Young-diagram inequalities for the SU(3) chain of linked tetrahedra

For each n ∈ ℤ, the sites aₙ, bₙ, cₙ and dₙ have three states (colours), P swaps two sites, and

H = Σₙ [2 [P(aₙ, bₙ) + P(aₙ, cₙ) + P(aₙ, dₙ) + P(bₙ, cₙ) + P(bₙ, dₙ) + P(cₙ, dₙ)] − 3 P(dₙ, aₙ₊₁)].

Bound the ground-state energy per cell, e, in exact rationals.

Bounds and percentage ranges are rounded outwards (lower ends down, upper ends up). The gap and percentages come from the printed bounds.

Averaged over n, let x = ⟨P(aₙ, bₙ) + P(aₙ, cₙ) + P(bₙ, dₙ) + P(cₙ, dₙ)⟩/4, y = ⟨P(aₙ, dₙ)⟩, z = ⟨P(bₙ, cₙ)⟩ and u = ⟨P(dₙ, aₙ₊₁)⟩, so that e = 8x + 2y + 2z − 3u. A block here is two groups of sites, with one coupling inside each and one between them. The sum P(A) of all swaps in a group equals Σ(column − row) over the boxes of its Young diagram, which has at most three rows and is written by row lengths. The swaps across are P(A; B) = P(A ∪ B) − P(A) − P(B), and α⊗β → γ gives the diagrams of A, B and A ∪ B. A block's lowest level, averaged over its images under the lattice's symmetries, is a linear inequality on the means, and a linear program combines these.

Single bonds give x ≥ −1, y ≥ −1, z ≥ −1 and u ≤ 1, so e ≥ −8 − 2 − 2 − 3 = −15. Such blocks of three gain nothing in x, y, z and u alone.

Blocks of four sites:
- P(a₁, b₁, c₁, d₁) is least in [211], at −1 − 2 + 1 = −2, so 4x + y + z ≥ −2 (the last optimum had −6).
Then e = 2(4x + y + z) − 3u ≥ −4 − 3 = −7. An optimal point is x = 0, y = −1, z = −1, u = 1. Such blocks of five or six gain nothing in x, y, z and u alone.

All two-group blocks of up to six among seven consecutive sites (ordered a₁, b₁, c₁, d₁, a₂, …), with 11 unknowns, stay at −7.

From above, take products of antisymmetrized blocks. A swap is −1 inside one, and between blocks its mean is the chance of equal colours. Periods of 1, 2 and 3 cells were searched.
- Single sites, repeated every cell: give colour 1 to a₁, d₁, colour 2 to b₁ and colour 3 to c₁. Then x = 0, y = 1, z = 0 and u = 1, so e ≤ −1.
- Pairs, repeated every cell: antisymmetrize a₁d₁ in colours {1, 2} and b₁c₁ in colours {1, 3}. Then x = 1/4, y = −1, z = −1 and u = 1/2, so e ≤ −7/2 = −3.5.
- Up to three sites, repeated every two cells: antisymmetrize a₁b₁c₁ in a singlet and b₂c₂d₂ in a singlet; give colour 1 to d₁, a₂. Then x = (−4×1 + 4×1/3)/8 = −1/3, y = 1/3, z = −1 and u = (1 + 1/3)/2 = 2/3, so e ≤ −6.

Numerically, weighted clusters of 9 sites certify e ≥ −6.515 (0.8 s for the best cluster tried), and a matrix-product state of bond dimension 32 certifies e ≤ −6.370 (6 s). The gap between the rational bounds −7 and −6 is 1.00, about 11% of the best upper bound's depth below the infinite-temperature energy of 3. By the numerical bounds, the rational lower bound's own error is 48 to 63% of that gap.

The matrix-product state has x = −0.338, y = 0.476, z = −1.000 and u = 0.873 (uncertified). Its excess over −7 is the sum of each inequality's slack times its multiplier:

inequality | slack | multiplier | product
4x + y + z ≥ −2 | 0.124 | 2 | 0.248
u ≤ 1 | 0.127 | 3 | 0.381

These products, from the rounded means, add up to 0.629.